Young-diagram inequalities for an SU(3) strip with four sites, one triangle and one pentagon per cell

For each n ∈ ℤ, the sites aₙ, bₙ, cₙ and dₙ have three states (colours), P swaps two sites, and

H = Σₙ [4 [P(aₙ, bₙ) + P(bₙ, dₙ) + P(cₙ, aₙ₊₁) + P(dₙ, cₙ₊₁)] + P(aₙ, dₙ) + P(cₙ, cₙ₊₁)].

Bound the ground-state energy per cell, e, in exact rationals.

Bounds and percentage ranges are rounded outwards (lower ends down, upper ends up), but values after ≈ are rounded to the nearest. The gap and percentages come from the printed bounds.

Averaged over n, let x = ⟨P(aₙ, bₙ) + P(bₙ, dₙ)⟩/2, y = ⟨P(aₙ, dₙ)⟩, z = ⟨P(cₙ, aₙ₊₁) + P(dₙ, cₙ₊₁)⟩/2 and u = ⟨P(cₙ, cₙ₊₁)⟩, so that e = 8x + y + 8z + u. A block here is two groups of sites, with one coupling inside each and one between them. The sum P(A) of all swaps in a group equals Σ(column − row) over the boxes of its Young diagram, which has at most three rows and is written by row lengths. The swaps across are P(A; B) = P(A ∪ B) − P(A) − P(B), and α⊗β → γ gives the diagrams of A, B and A ∪ B. A block's lowest level, averaged over its images under the lattice's symmetries, is a linear inequality on the means, and a linear program combines these.

Single bonds give x ≥ −1, y ≥ −1, z ≥ −1 and u ≥ −1, so e ≥ −8 − 1 − 8 − 1 = −18. Such blocks of three gain nothing in x, y, z and u alone.

Blocks of up to four sites:
- 2P(a₁, d₁; b₁) − P(a₁, d₁) is least for [11]⊗[1] → [111], at 2(−3 + 1) − (−1) = −3, tied with [2]⊗[1] → [21], so 4x − y ≥ −3.
- P(c₁, b₂, d₂; a₂) is least for [21]⊗[1] → [211], at −2 − 0 = −2, so x + y + z ≥ −2 (the last optimum had −3).
- P(c₁, d₁, a₃; c₂) is least for [21]⊗[1] → [211], at −2 − 0 = −2, so 2z + u ≥ −2 (was −3).
Then e = (7/5)(4x − y) + (12/5)(x + y + z) + (18/5)z + (2z + u) ≥ −21/5 − 24/5 − 18/5 − 2 = −73/5 = −14.6. An optimal point is x = −4/5, y = −1/5, z = −1, u = 0. Such blocks of five or six gain nothing in x, y, z and u alone.

Bring in the uncoupled p = ⟨P(bₙ, cₙ₊₁) + P(cₙ, bₙ₊₁)⟩/2, which must cancel in the end:
- P(c₁, d₂; a₂, b₂) is least for [11]⊗[2] → [211], at −2 + 1 − 1 = −2, tied with [2]⊗[11] → [211] and [2]⊗[2] → [22], so x + y + z + p ≥ −2.
- 2P(c₁, b₂; a₂) − P(c₁, b₂) is least for [11]⊗[1] → [111], at 2(−3 + 1) − (−1) = −3, tied with [2]⊗[1] → [21], so 2x + 2z − p ≥ −3.
- P(b₁, c₁, d₁, a₃, b₃; c₂) is least for [32]⊗[1] → [321], at 0 − 2 = −2, tied with [41]⊗[1] → [411], so 2z + u + 2p ≥ −2.
- P(c₁, d₁, a₃, b₃, c₃; c₂) is least for [32]⊗[1] → [321], at 0 − 2 = −2, tied with [41]⊗[1] → [411], so 2z + 2u + p ≥ −2.
Then e = (7/19)(4x − y) + (26/19)(x + y + z + p) + (49/19)(2x + 2z − p) + (9/19)(2z + u + 2p) + (5/19)(2z + 2u + p) ≥ −21/19 − 52/19 − 147/19 − 18/19 − 10/19 = −248/19 ≈ −13.0526. An optimal point is x = −31/38, y = −5/19, z = −29/38, u = −3/19, p = −3/19.

All two-group blocks of up to six among nine consecutive sites (ordered a₁, b₁, c₁, d₁, a₂, …), with 21 unknowns, give e ≥ −586/45 ≈ −13.0222 from 6 inequalities, a separate certificate that is not printed. The uncoupled p was picked with hindsight, by trying subsets of the means in this program's certificate.

From above, take products of antisymmetrized blocks. A swap is −1 inside one, and between blocks its mean is the chance of equal colours. Periods of 1, 2 and 3 cells were searched.
- Single sites, repeated every two cells: give colour 1 to a₁, c₁, b₂, colour 2 to b₁, a₂, c₂ and colour 3 to d₁, d₂. Then x = 0, y = 0, z = 0 and u = 0, so e ≤ 0.
- Pairs, repeated every two cells: antisymmetrize a₁b₁ in colours {1, 2}, c₁a₂ in colours {1, 2}, d₁c₂ in colours {1, 3} and b₂d₂ in colours {1, 3}. Then x = (−2×1 + 2×1/4)/4 = −3/8, y = 1/4, z = (−2×1 + 2×1/4)/4 = −3/8 and u = 1/4, so e ≤ −11/2 = −5.5.
- Up to three sites, repeated every three cells: antisymmetrize b₁d₁c₂ in a singlet, c₁a₂b₂ in a singlet, d₂c₃a₄ in a singlet and a₃b₃d₃ in a singlet. Then x = (2×1/3 − 4×1)/6 = −5/9, y = (2×1/3 − 1)/3 = −1/9, z = (−4×1 + 2×1/3)/6 = −5/9 and u = 1/3, so e ≤ −26/3 ≈ −8.6667.

Numerically, weighted clusters of 9 sites certify e ≥ −12.310 (0.6 s for the best cluster tried), and a matrix-product state of bond dimension 32 certifies e ≤ −10.818 (6 s). The gap between the rational bounds −586/45 (from all two-group blocks) and −26/3 is 4.36, about 26% of the best upper bound's depth below the infinite-temperature energy of 6. By the numerical bounds, the rational lower bound's own error is 16 to 51% of that gap.

The matrix-product state has x = −0.767, y = −0.195, z = −0.579, u = 0.146 and p = 0.122 (uncertified).

With coupling J on the y and u bonds, e = 8x + Jy + 8z + Ju. Keep to coupled pairs. Other blocks then matter too:
- P(c₁, d₁, a₃, c₃; c₂) is least for [22]⊗[1] → [221], at −2 − 0 = −2, tied with [31]⊗[1] → [311], so z + u ≥ −1.

J | optimal x, y, z, u | e ≥
0 to 32/9 | −4/5, −1/5, −1, 0 | −72/5 − (1/5)J
32/9 to 16 | −1, −1, 0, −1 | −8 − 2J